Two qubits with ZZ coupling, and one mode with transverse coupling

With Pauli matrices X, Y, Z and an untruncated oscillator a, in units of a's quantum,
H = 0.5(Z₁ + Z₂) − 0.25Z₁Z₂ + a†a + 0.8X₁(a + a†).
Bound the ground energy E from below, by sums of squares and by constraints on the ground state's moments.

Bounds are rounded outwards (lower ones down, upper ones up). Gaps and percentages come from the printed numbers, unless stated otherwise.

H is real and commutes with Z₂ and Z₁(−1)^(a†a). A Ritz state with up to 10 quanta gives E ≤ −1.5536856, which is S ≈ 0.304 below the uncoupled level at −1.250. Dropping the square A†A with A = 0.8X₁ + a leaves −0.64 + 0.5(Z₁ + Z₂) − 0.25Z₁Z₂, so E ≥ −1.8900, a gap of 1.1 S.

Any other squares A†A may be dropped too, if what remains acts on the qubits alone. Letting A combine a, a† and qubit operators of the same symmetry gives −1.6002, closing 86% of that gap. Further terms in A, the best pair first, with the runners-up in brackets:
Z₁a and Z₁a†: −1.5611, 98% closed (in their place, the pair with Z₁Z₂a would reach about −1.5611 and that with Z₂a −1.6002).

Pruned and rounded, such a certificate is H = R + Σ Qᵢⱼvᵢ†vⱼ, with Q positive semidefinite and given by its lower triangle:
v = (X₁, iY₁, a, a†, Z₁a, Z₁a†),
Q = [0.5; −0.41, 0.5; 0.3, −0.1, 0.46; 0.1, −0.1, 0, 0.04; −0.1, 0.3, 0.04, 0, 0.46; −0.1, 0.1, 0, −0.04, 0, 0.04].
Expanding reproduces H's terms with oscillators, here up to adjoints:
X₁a: 0.3 + 0.1 + 0.3 + 0.1 = 0.8
a†a: 0.46 + 0.04 + 0.46 + 0.04 = 1
iY₁a: 0.1 − 0.1 + 0.1 − 0.1 = 0
Z₁a†a: 2·0.04 − 2·0.04 = 0
What remains is R = −1.08 − 0.24Z₁ + 0.5Z₂ − 0.25Z₁Z₂, whose lowest eigenvalue gives E ≥ −1.59. This short version closes 89% of the first gap.

Allowing every A that is linear in the oscillator is the same as minimizing ⟨H⟩ over moments of degree 2 with all ⟨A†A⟩ ≥ 0, and gives −1.5611. An eigenstate also has ⟨[H, O]⟩ = 0, which that optimum violates. Of the most violated cases, these four gain most, with shares from unrounded bounds:
[H, X₁a] = −0.8 − X₁a + iY₁a − 0.5iY₁Z₂a has the mean 0.034. Imposed alone, it closes 11% of what is left.
[H, X₁Z₂a] = −0.8Z₂ − 0.5iY₁a − X₁Z₂a + iY₁Z₂a has the mean −0.034. Imposed alone, it closes 11% of what is left.
[H, iY₁Z₂a] = −0.8Z₁Z₂ − 0.5X₁a + X₁Z₂a − iY₁Z₂a − 1.6(Z₁Z₂a² + Z₁Z₂a†a) has the mean −0.034. Imposed alone, it closes 1.7% of what is left.
[H, iY₁a] = −0.8Z₁ + X₁a − iY₁a − 0.5X₁Z₂a − 1.6(Z₁a² + Z₁a†a) has the mean 0.034. Imposed alone, it closes 1.7% of what is left.
A ground state has ⟨O†[H, O]⟩ ≥ 0 as well, since O cannot lower its energy. One case limits the fourth moment:
O = a²: ⟨1.6X₁a†²a + 2a†²a²⟩ ≤ 0.

In the table O runs over the products whose commutator fits the degree, and ⟨Oᵢ†[H, Oⱼ]⟩ is a positive matrix.
constraints | moments | lower bound | gap/S | time
degree 2: squares | 15 | −1.5611 | 0.024 | 10 ms
and [H, O] | 15 | −1.5576 | 0.013 | 10 ms
and O†[H, O] | 15 | −1.5576 | 0.013 | 40 ms
degree 4: squares alone | 35 | −1.5611 | 0.024 | 40 ms
and O†[H, O] for O = a² | 35 | −1.55383 | 4.8e-4 | 30 ms
and [H, O] | 35 | −1.553769 | 2.7e-4 | 30 ms
and O†[H, O] | 35 | −1.5536875* | 6.3e-6 | 80 ms
*Proved, but the solver was too inaccurate to tell whether these constraints give more.
Squares of degree 4 alone gain nothing, as their quartic terms cannot cancel. The solver's residuals are bounded with the ground state's ‖aᵏψ‖ ≤ 0.8ᵏ, which follows from taking those powers for O. Maximizing ⟨H⟩ under the last row's constraints gives E ≤ −1.5536840 with no trial state.

With ⟨H⟩ held below the Ritz bound, the sixth row encloses these moments of the equal mixture of ground states:
moment | first row's optimum (uncertified) | proved
⟨Z₁⟩ | −0.739 | [−0.7510, −0.7506]
⟨Z₂⟩ | −1.000 | [−1.0000, −0.9998]
⟨Z₁Z₂⟩ | 0.739 | [0.7506, 0.7510]
⟨X₁a⟩ | −0.480 | [−0.4501, −0.4498]
⟨a²⟩ | 0.384 | [0.3598, 0.3601]
⟨a†a⟩ | 0.261 | [0.2292, 0.2295]